A one-dimensional cluster ABCD with contact forces

The real line holds one particle A of mass 2, one particle B of mass 4, one particle C of mass 1 and one particle D of mass 4. H = Σpᵢ²/2mᵢ + Σgᵢⱼδ(xᵢ − xⱼ) over six pairs (ħ = 1), where g(AB) = −2, g(AC) = −1, g(AD) = −2, g(BC) = −1, g(BD) = 1 and g(CD) = −3. Is ABCD stable, and where is the bottom E of its spectrum?

Decimal bounds, including those on the margin of stability, are rounded outwards (lower ones down, upper ones up). Percentages come from the printed bounds.

A pair of reduced mass μ has the cusp exp(−κ|x|), with κ = −μg: κ(AB) = 2 × 4/3 = 8/3, κ(AC) = 1 × 2/3 = 2/3, κ(AD) = 2 × 4/3 = 8/3, κ(BC) = 1 × 4/5 = 4/5, κ(BD) = −1 × 2 = −2 and κ(CD) = 3 × 4/5 = 12/5. So AB is bound at −½ × 8/3 × 2 = −8/3, AC is bound at −½ × 2/3 × 1 = −1/3, AD is bound at −½ × 8/3 × 2 = −8/3, BC is bound at −½ × 4/5 × 1 = −2/5 and CD is bound at −½ × 12/5 × 3 = −18/5.

Hall–Post: the internal kinetic energy is the sum of the pairs' relative ones with weights (mᵢ + mⱼ)/11, and each weight divides that pair's energy. Dropping the BD repulsion leaves E ≥ −(8/3)/(6/11) − (1/3)/(3/11) − (8/3)/(6/11) − (2/5)/(5/11) − (18/5)/(5/11) = −99/5 = −19.8000.

Barta: E is at least the least Hψ/ψ of any positive ψ. The product ψ of the six cusps cancels every δ, and decays in each gap at the rate a = Σκ of the pairs spanning it. With vᵢ = −∂ᵢ ln ψ/mᵢ, the twelve orderings up to reflection have
ordering | a | v | Hψ/ψ = −Σ½mv² | probability, rounded to sum to 1
ABCD | 6, 32/15, 46/15 | −3, 29/30, −14/15, 23/30 | −312/25 | 0.0626
ABDC | 6, 32/15, 58/15 | −3, 29/30, −13/30, 58/15 | −468/25 | 0.0497
ACBD | 6, 128/15, 46/15 | −3, −38/15, 41/30, 23/30 | −428/25 | 0.0156
ACDB | 6, 128/15, 22/15 | −3, −38/15, 53/30, 11/30 | −468/25 | 0.0327
ADBC | 6, 56/15, 58/15 | −3, 17/30, −1/30, 58/15 | −428/25 | 0.0284
ADCB | 6, 56/15, 22/15 | −3, 17/30, 34/15, 11/30 | −312/25 | 0.0748
BACD | 22/15, 32/15, 46/15 | −11/30, −1/3, −14/15, 23/30 | −448/225 | 0.2561
BADC | 22/15, 32/15, 58/15 | −11/30, −1/3, −13/30, 58/15 | −1852/225 | 0.2031
BCAD | 22/15, 56/15, 46/15 | −11/30, −34/15, 1/3, 23/30 | −928/225 | 0.1464
BDAC | 22/15, 128/15, 58/15 | −11/30, −53/30, 7/3, 58/15 | −4372/225 | 0.0508
CABD | 58/15, 128/15, 46/15 | −58/15, −7/3, 41/30, 23/30 | −4012/225 | 0.0243
CBAD | 58/15, 56/15, 46/15 | −58/15, 1/30, 1/3, 23/30 | −1972/225 | 0.0555
The least value, in BDAC, proves E ≥ −4372/225 ≥ −19.4312. The probabilities go as 1/Πa, and averaging with their unrounded values gives E ≤ −8.7026.

The v need not be a gradient. Squaring ∂ᵢ + mᵢvᵢ proves E ≥ −max Σ½mv² whenever the separation speeds of two neighbours, before and after their exchange, add up to at least −2g: 4 for AB, 2 for AC, 4 for AD, 2 for BC, −2 for BD and 6 for CD. The optimum rounds to this, with v reversed and negated in mirror images.
ordering | v | Σ½mv²
ABCD | −2.65, 0.18, −1.1, 1.43 | 11.7821
ABDC | −2.34, 0.78, −0.38, 3.09 | 11.75525
ACBD | −2.46, −1.98, 1.3, 0.42 | 11.7446
ACDB | −2.43, −1.91, 1.4, 0.28 | 11.80575
ADBC | −2.37, 0.6, −0.24, 3.26 | 11.7659
ADCB | −2.62, −0.25, 2.44, 0.94 | 11.7334
BACD | −1.5, −0.33, −0.75, 1.85 | 11.73515
BADC | −1.3, −0.42, 0.52, 3.92 | 11.7804
BCAD | −1.23, −2.31, 0.11, 1.74 | 11.76115
BDAC | −0.26, −1.38, 1.68, 3.16 | 11.7592
CABD | −3.24, −1.72, 1.27, 0.39 | 11.7372
CBAD | −3.73, −0.65, 0.36, 1.39 | 11.79525
In ABDC, for instance, AB has 3.12 + 0.88 = 4 with BADC, BD has −1.16 − 0.84 = −2 with ADBC and DC has 3.47 + 2.53 = 6 with ABCD. Hence E ≥ −11.80575.

For an upper bound, let the rate in a gap depend freely on the two groups that it separates: a = 5.4 for A–BCD, 3.3 for B–ACD, 3.6 for C–ABD, 5 for D–ABC, 4 for AB–CD, 7.8 for AC–BD and 5.3 for AD–BC.
ordering | probability, rounded to sum to 1 | v | Σ½mv² | contacts Σga
ABCD | 0.0710 | −2.7, 0.35, −1, 1.25 | 11.16 | −10.8 − 4 − 15 = −29.8
ABDC | 0.0986 | −2.7, 0.35, 0.1, 3.6 | 14.04 | −10.8 + 4 − 10.8 = −17.6
ACBD | 0.0364 | −2.7, −2.4, 0.7, 1.25 | 14.28 | −5.4 − 7.8 + 5 = −8.2
ACDB | 0.0552 | −2.7, −2.4, 1.125, 0.825 | 14.06 | −5.4 − 23.4 + 3.3 = −25.5
ADBC | 0.0745 | −2.7, 0.025, 0.425, 3.6 | 14.13 | −10.8 + 5.3 − 3.6 = −9.1
ADCB | 0.0812 | −2.7, 0.025, 2, 0.825 | 10.65 | −10.8 − 15.9 − 3.3 = −30
BACD | 0.1162 | −0.825, −0.35, −1, 1.25 | 5.109 | −6.6 − 4 − 15 = −25.6
BADC | 0.1614 | −0.825, −0.35, 0.1, 3.6 | 7.984 | −6.6 − 8 − 10.8 = −25.4
BCAD | 0.0877 | −0.825, −2, 0.15, 1.25 | 6.509 | −3.3 − 5.3 − 10 = −18.6
BDAC | 0.0828 | −0.825, −1.125, 2.1, 3.6 | 14.78 | 3.3 − 15.6 − 3.6 = −15.9
CABD | 0.0546 | −3.6, −2.1, 0.7, 1.25 | 15.00 | −3.6 − 15.6 + 5 = −14.2
CBAD | 0.0804 | −3.6, −0.425, 0.15, 1.25 | 9.989 | −3.6 − 10.6 − 10 = −24.2
The unrounded entries give E ≤ −10.7260, and sums of 3, 8 and 24 such functions give −10.9470, −11.0130 and −11.0448 (1.1 s).

Against E ≤ −11.0448, relative gaps are 79% for Hall–Post, 76% for Barta and 6.5% for the unrounded v, whose bound is −11.7639 (40 ms). Dropping the BD repulsion lowers that to −13.222. Uncertified, the optimum's multipliers (and the trial state) give probability 0.120 (0.149) to BADC, 0.133 (0.103) to ABDC and 0.064 (0.095) to BACD, the trial state's three likeliest orderings, while ⟨δ⟩ is 2.99 (2.79) for AB, 2.02 (1.97) for AC, 3.13 (3.02) for AD, 1.83 (1.73) for BC, 0.81 (1.48) for BD and 2.75 (2.75) for CD.

The same bound on the fragments gives thresholds of at least −7.9188 for B + ACD, −94/15 for AB + CD, at least −5.3787 for C + ABD, at least −4.1662 for A + BCD, at least −4.0107 for D + ABC, −46/15 for AD + BC and −1/3 for AC + BD. So ABCD is stable, by at least 3.1260, or about 28% of |E|.